Barta's bound for the XXZ model on a pair of edge-sharing tetrahedra

For 6 spins 1/2, H = Σ (−SᵢˣSⱼˣ − SᵢʸSⱼʸ − 0.5 SᵢᶻSⱼᶻ) over 11 bonds: 1–2, 1–3, 1–4, 1–5, 1–6, 2–3, 2–4, 2–5, 2–6, 3–4, 5–6. Bound the lowest energy E with total Sᶻ = 0, and the step from E to the lowest energy with Sᶻ = 1.

Bounds are rounded outwards (lower ones down, upper ones up) unless marked “about”. Errors and the step's range come from the printed bounds.

Every exchange element is −1/2, though the graph has odd loops, so E ≥ min Hψ/ψ for any ψ > 0 on the 20 configurations with 3 spins down. If a counts antiparallel bonds, ψ = 1 has Hψ/ψ = −1.375 − 0.25a. As a is at most 7 and averages 11×2×3×3/(6×5) = 33/5, −3.125 ≤ E ≤ −3.025.

Take ψ = tᵃ with t = 1. Exchanging an antiparallel bond's spins adds −½t^(the change in a) to the diagonal energy. The worst configuration at each a:
a | configurations | down spins of the worst | Hψ/ψ
7 | 16 | {1,2,3} | 0.375 − ½(5 + 2t⁻²) ≥ −3.125
5 | 4 | {1,3,4} | −0.125 − ½(4t² + 1) ≥ −2.625
So E ≥ −3.125. No other t does better.

For comparison, a star of d bonds with Sᶻ = m has its lowest level at −Δ/4 − ½√((d+1)²/4 + (Δ² − 1)m²) if |m| ≤ (d − 1)/2, where Δ = −0.5 is the zz coupling. Its polarized states, at Δd/4, lie higher. H is half the sum of the stars of 3 and 5 bonds around every site, with the minima 0.125 − 4/4 and 0.125 − 6/4, so E ≥ ½(−4×0.875 − 2×1.375) = −3.125.

The eigenvector certifies −3.04080 ≤ E ≤ −3.04079. Barta's and Rayleigh's bounds, each optimized, with parameters counted after symmetry and errors relative to that upper end:
  tᵃ (1 parameter): −3.125 (2.8%) and −3.0392 (0.052%)
  a factor per bond (2 parameters): −3.04080 (<0.001%) and −3.04079 (<0.001%)
  + pairs at distance 2 (2 parameters): −3.04080 (<0.001%) and −3.04079 (<0.001%)
Rayleigh's best t is about 1.099, and at its unrounded value Barta's bound is about −3.126.

With 2 spins down, such functions give [−2.85938, −2.85937]. So by them alone the step lies between −2.85938 + 3.04079 = 0.18141 and −2.85937 + 3.0408 = 0.18143. That sector's eigenvector certifies [−2.85938, −2.85937], and the two eigenvectors put the difference in [0.18141, 0.18143].